Casimir bounds for Mn₆ as an offset stack of two triangles

Sites 1, 3, 4, 6 are Mn²⁺ (s = 5/2); sites 2, 5 are Mn³⁺ (s = 2). H = Σ J Sᵢ·Sⱼ over 9 bonds (model values, cm⁻¹):
J = −4 on 2–4, 3–5
J = 3 on 1–3, 4–6
J = 2 on 1–2, 2–3, 4–5, 5–6
J = 1 on 3–4
Bound E₀, the lowest of its 32,400 energies, by splitting H into solvable pieces.

Bounds are rounded outwards (lower ones down, upper ones up). Gaps, the slack and its shares come from the printed numbers.

If H is a sum of pieces, E₀ is at least the sum of their lowest eigenvalues. S(A) sums the spins on the sites A, so S(A)² = Σ s(s+1) + 2Σ Sᵢ·Sⱼ. Two such spins of sizes a and b, coupled to c (written a ⊗ b → c), have S(A)·S(B) = [c(c+1) − a(a+1) − b(b+1)]/2. Images are under (1 6)(2 5)(3 4).

Minimizing each bond, E₀ ≥ −4×2×2×(5/2 + 1) − 2×3×(5/2)×(5/2 + 1) − 2×4×2×(5/2) − (5/2)×(5/2 + 1) = −157.25. That would need S₃·S(1,2,4) = −2×8.75 − 7 = −24.5, below its minimum −20.

A star is a site with some of its neighbours. A linear program shares the couplings among stars:
  0.5 S₃·S(1,2,4) ≥ −0.5×(5/2)×(7 + 1) = −10; likewise S₄·S(3,5,6)
  1.5 S₁·S(2,3) ≥ −1.5×(5/2)×(9/2 + 1) = −20.625; likewise S₆·S(4,5)
  0.5 S₂·S(1,3) ≥ −0.5×2×(5 + 1) = −6; likewise S₅·S(4,6)
  S₃·S(1,2) ≥ −(5/2)×(9/2 + 1) = −13.75; likewise S₄·S(5,6)
  −4 S₂·S₄ ≥ −4×2×(5/2) = −20; likewise S₃·S₅
Pairs in several pieces get their full J: 1.5 + 0.5 = 2 on 1–2; 1.5 + 1 + 0.5 = 3 on 1–3; 1 + 2×0.5 = 2 on 2–3; 2×0.5 = 1 on 3–4 (and pairs equivalent by symmetry). So E₀ ≥ −2×10 − 2×20.625 − 2×6 − 2×13.75 − 2×20 = −140.75. No weights do better: ⟨Sᵢ·Sⱼ⟩ = −6 on 1–2, 2–3, 4–5, 5–6; −7.75 on 1–3, 4–6; 5 on 2–4, 3–5; −6.25 on 3–4 obeys all such inequalities at this energy. But it makes S(1,2,3)² = 23.5 + 2×(−2×6 − 7.75) = −16, below its minimum 0.

Adding triangles:
  S(1,2,3)² ≥ 0; likewise S(4,5,6)²
  0.5 S₃·S(1,4) ≥ −0.5×(5/2)×(5 + 1) = −7.5; likewise S₄·S(3,6)
  0.5 S₁·S₃ ≥ −0.5×(5/2)×(5/2 + 1) = −4.375; likewise S₄·S₆
  −4 S₂·S₄ ≥ −4×2×(5/2) = −20; likewise S₃·S₅
Pairs in several pieces get their full J: 2 + 2×0.5 = 3 on 1–3; 2×0.5 = 1 on 3–4 (and pairs equivalent by symmetry). Subtract the squares' s(s+1) terms, 4×8.75 + 2×6 = 47. So E₀ ≥ −2×7.5 − 2×4.375 − 2×20 − 47 = −110.75. Bicliques such as S(1,4)·S(2,3) gain nothing.

S(A)², S(B)² and S(A)·S(B) commute, so mixed pieces are solvable too, bonded or not:
  (7/50) S(1,3)·S(2,4) + (39/200) S(1,3)² − (193/100) S(2,4)² is least at 1 ⊗ 9/2 → 7/2: (7/50)×(−11/2) + (39/200)×2 − (193/100)×(99/4) = −19259/400 [2 images]
  (9/25) S₃·S(1,2,4) + (3/40) S(1,2,4)² is least at 5/2 ⊗ 6 → 7/2: (9/25)×(−35/2) + (3/40)×42 = −63/20 [2 images]
  (3/2) S₂·S(1,3) + (9/8) S(1,3)² is least at 2 ⊗ 2 → 0: (3/2)×(−6) + (9/8)×6 = −9/4 [2 images]
  −(29/100) S₃·S(5,6) + (21/200) S(5,6)² is least at 5/2 ⊗ 5/2 → 5: −(29/100)×(25/4) + (21/200)×(35/4) = −143/160 [2 images]
Pairs in several pieces get their full J: 3/2 + 21/100 + 3/20 + 7/50 = 2 on 1–2; 9/4 + 39/100 + 9/25 = 3 on 1–3; 3/20 + 7/50 − 29/100 = 0 on 1–4; 3/2 + 9/25 + 7/50 = 2 on 2–3; 3/20 − 29/100 − 193/50 = −4 on 2–4; 2×9/25 + 2×7/50 = 1 on 3–4 (and pairs equivalent by symmetry). Subtract the squares' s(s+1) terms, (193/100)×(35/4) − (7/2)×6 = −329/80. So E₀ ≥ −2×19259/400 − 2×63/20 − 2×9/4 − 2×143/160 + 329/80 = −10477/100.

Any state's mean energy bounds E₀ from above. A collinear state with 3, 5, 6 down frustrates 1–2, 5–6 and gives −2×20 − 2×18.75 − 2×10 − 6.25 + 2×10 = −83.75. In a coupled state Sᵢ acts as gᵢS(A) (projection theorem), with g = 1 at first. Joining A to B adds the energy K times the product S(A)·S(B), where K = Σ J gᵢgⱼ over the bonds between them:
  Align S(2,4) to 9/2: g = 4/9 for s = 2 and 5/9 for s = 5/2, inner bonds −4×5 = −20.
  Align S(3,5) to 9/2: g = 4/9 for s = 2 and 5/9 for s = 5/2, inner bonds −4×5 = −20.
  S(2,4) with S₆, 9/2 ⊗ 5/2 → 2: product (6 − 24.75 − 8.75)/2 = −13.75, K = 3×(5/9) = 5/3, energy −275/12; g scales by (24.75 − 13.75)/6 = 11/6 and −5/6.
  S₁ with S(2,4,6), 5/2 ⊗ 2 → 9/2: product (24.75 − 8.75 − 6)/2 = 5, K = 2×(22/27) = 44/27, energy 220/27; g scales by (8.75 + 5)/24.75 = 5/9 and 4/9.
  S(1,2,4,6) with S(3,5), 9/2 ⊗ 9/2 → 0: product (0 − 24.75 − 24.75)/2 = −24.75, K = 3×(5/9)×(5/9) + 2×(88/243)×(5/9) + 1×(110/243)×(5/9) + 2×(4/9)×(110/243) + 2×(−10/27)×(4/9) = 1205/729, energy −13255/324.
So E₀ ≤ −2×20 − 275/12 + 220/27 − 13255/324 = −7750/81, with S = 0.

method | certified E₀ | relative gap to −97.640
9 bonds | ≥ −157.250 | 61%
+ 32 stars | ≥ −140.750 | 44%
+ 4 triangles | ≥ −110.750 | 13%
+ 3 bicliques | ≥ −110.750 | 13%
8 pieces as above | ≥ −104.770 | 7.3%
best mixed pieces found (<0.1 s) | ≥ −104.751 | 7.3%
SDP, ⟨O†O⟩ ≥ 0 for O linear in the spins (9 moments, <0.1 s) | ≥ −123.077 | 26%
SDP, O quadratic (75 moments, <0.1 s) | ≥ −98.274 | 0.65%
collinear | ≤ −83.750 | 14%
coupled | ≤ −95.679 | 2.0%
diagonalization (blocks ≤ 470, 0.4 s) | −97.641 to −97.640 | 0

Uncertified ⟨Sᵢ·Sⱼ⟩, averaged over images, in the ground state (coupled state in brackets): 0.31 (4.07) on 1–2, −6.86 (−7.64) on 1–3, −3.51 (−4.98) on 2–3, 4.89 (5.00) on 2–4, −4.56 (−6.22) on 3–4. The last split's slack, −97.64 + 104.77 = 7.13, divides among its pieces by how far their means in that state (from unrounded correlations) exceed their minima:
piece | mean | minimum | share with images
1.5 S₂·S(1,3) + 1.125 S(1,3)² | −0.54 | −2.25 | 48%
−0.29 S₃·S(5,6) + 0.105 S(5,6)² | −0.18 | −143/160 | 20%
0.14 S(1,3)·S(2,4) + 0.195 S(1,3)² − 1.93 S(2,4)² | −47.52 | −48.1475 | 18%
0.36 S₃·S(1,2,4) + 0.075 S(1,2,4)² | −2.64 | −3.15 | 14%

Diagonalization finds S = 0 for the ground state. It puts other total spins, led by 1, above −96.444, so at least 1.196 cm⁻¹ higher.